How much frustration a ferromagnet on a modulated checkerboard lattice survives, J = (J₁, −0.5, −1, −0.5)

Spins 1/2 sit on an infinite checkerboard lattice with a periodic pattern of couplings. Its 2D cell has four sites (A1 to A4), and A2(−1,0) is A2 shifted by (−1,0) cells. Each cell's twelve bonds form four symmetry classes:
class 1, J₁ > 0: A1–A4, A2–A3 (making dimers)
class 2, J₂ = −0.5: A1–A2, A1–A3, A2–A4, A3–A4 (making squares)
class 3, J₃ = −1: A1–A2(−1,0), A1–A3(0,−1), A2–A4(0,−1), A3–A4(−1,0) (making squares)
class 4, J₄ = −0.5: A1–A4(−1,−1), A2–A3(1,−1) (making dimers)
H = Σ J Sᵢ·Sⱼ counts each bond once, with ħ = 1. Bound J₁*, the largest J₁ at which the fully polarized state is a ground state.

Bounds are rounded outwards (lower ones down, upper ones up), and a tiny safety margin can shift even round values. Gaps and percentages come from the printed bounds.

Let p₁, p₂, p₃, p₄ average the singlet projector Π = 1/4 − S·S by class. A cell's energy exceeds the polarized state's by −2J₁p₁ + 2p₂ + 4p₃ + p₄. Three spins obey aΠ₁₂ + bΠ₂₃ ≥ Π₁₃/(1/a + 1/b) for a, b > 0, like conductances in series. The path A1–A3–A4 spans a class-1 bond. Sharing each ferromagnetic coupling among that path's symmetry copies gives 1/2 to each of its two class-2 bonds. So J₁* ≥ 1/(2 × 2) = 1/4.

To test magnons of long wavelength, tilt the spins by small angles proportional to u = 0, 1, 0, 1 on A1, A2, A3, A4, growing by 1 and 0 per cell along the axes. A bond's Π is then proportional to (Δu)², and by class Σ(Δu)² is 2 × 1² = 2, 2 × 1² = 2, 0 and 0. So J₁* ≤ (0.5 × 2)/2 = 1/2 = 0.5.

Each of these optimized states lies below the polarized one for J₁ over its entry, by interval arithmetic.
state | J₁* ≤
two magnons over 3000 nearby relative positions, with Bloch phases (0°, 0°) per cell | 0.480
eight unentangled spins, repeated by (1,0) (0,2), with p₁ = 0.50 | 0.501
one 16-site cluster, repeated by (2,0) (0,2), with p₁ = 0.60 | 0.435
one 16-site cluster joined by three 4-site gates, repeated by (2,0) (1,−2), with p₁ = 0.60 | 0.435
A search for compact bound states of three or four magnons found none that beats one magnon.

Spread the coefficients of −2J₁p₁ + 2p₂ + 4p₃ + p₄ over a cluster to make an operator W, perhaps with added terms whose weights cancel over equivalent places. If W ≥ 0, then summing its symmetry copies shows that no state lies below the polarized one, so J₁* ≥ J₁. Here are six of 50 clusters tried with tuned weights, each the best trade-off of bound and simplicity in its size range, except IV, picked as a weaker contrast:
I, A1 with its six neighbours: A1, A4(−1,−1), A4, A2(−1,0), A3(0,−1), A2, A3
II, A1 with its six neighbours and two further sites: A1, A4(−1,−1), A4, A2(−1,0), A3(0,−1), A2, A3, A1(1,0), A1(0,1)
III, A1 with its six neighbours and four further sites: A1, A4(−1,−1), A4, A2(−1,0), A3(0,−1), A2, A3, A4(−1,0), A4(0,−1), A1(1,0), A1(0,1)
IV, a tetrahedron with eight of its twelve neighbours: A1, A2(−1,0), A3(0,−1), A4(−1,−1), A2, A3, A1(−1,0), A1(0,−1), A4(−1,0), A4(0,−1), A2(−1,−1), A3(−1,−1)
V, A1 with its six neighbours and six further sites: A1, A4(−1,−1), A4, A2(−1,0), A3(0,−1), A2, A3, A4(−1,0), A4(0,−1), A1(1,0), A1(0,1), A2(−1,1), A3(1,−1)
VI, A1 with its six neighbours and seven further sites: A1, A4(−1,−1), A4, A1(1,1), A2(−1,0), A3(0,−1), A2, A3, A4(−1,0), A4(0,−1), A1(1,0), A1(0,1), A2(−1,1), A3(1,−1)
The table has the best J₁ at which a search by Newton's method certified each, to 0.001, with the number of free weights in brackets.
cluster | sites | equal weights | tuned weights | added pair terms | added four-site terms | gap relative to 0.435 | seconds
I | 7 | 0.300 | 0.337 (4) | none free | none free | 23% | 0.3
II | 9 | 0.332 | 0.351 (5) | 0.353 (9) | 0.356 (27) | 18% | 2
III | 11 | 0.299 | 0.359 (8) | 0.363 (18) | not run | 17% | 4
IV | 12 | 0.249 | 0.249 (1) | none free | not run | 43% | 1
V | 13 | 0.290 | 0.369 (11) | 0.370 (28) | not run | 15% | 20
VI | 14 | 0.295 | 0.369 (12) | 0.370 (36) | not run | 15% | 36

At J₁ = 0.36, number the sites of V from 1 to 13 and share out these weights evenly:
Π, class 1, total −0.72: −0.27 over 1–3; −0.45 over 6–7
Π, class 2, total 2: 1.04 over 1–6, 1–7; 0.96 over 3–6, 3–7; 0 over 4–8, 5–9
Π, class 3, total 4: 1.68 over 1–4, 1–5; −0.44 over 2–4, 2–5; 1.78 over 6–9, 7–8; 1.78 over 6–10, 7–11; −0.4 over 8–12, 9–13; −0.4 over 10–13, 11–12
Π, class 4, total 1: 0.67 over 1–2; −0.28 over 4–5; 1.23 over 6–13, 7–12; −0.62 over 8–11, 9–10
Interval Cholesky factorization proves W ≥ 0.0090 outside the polarized multiplet, where it vanishes, so J₁* ≥ 0.36. The table's 0.369 comes from a separate certificate at that J₁, with the weights tuned to seven decimals.

The best lower bound is the table's entry for V with added pair terms, whose certificate isn't printed. So 0.370 ≤ J₁* ≤ 0.435. Cluster V closes 65% of the distance from 0.25 to 0.435. The softest single magnon found would put the threshold at 0.500, which the state of one 16-site cluster proves too high by at least 0.065.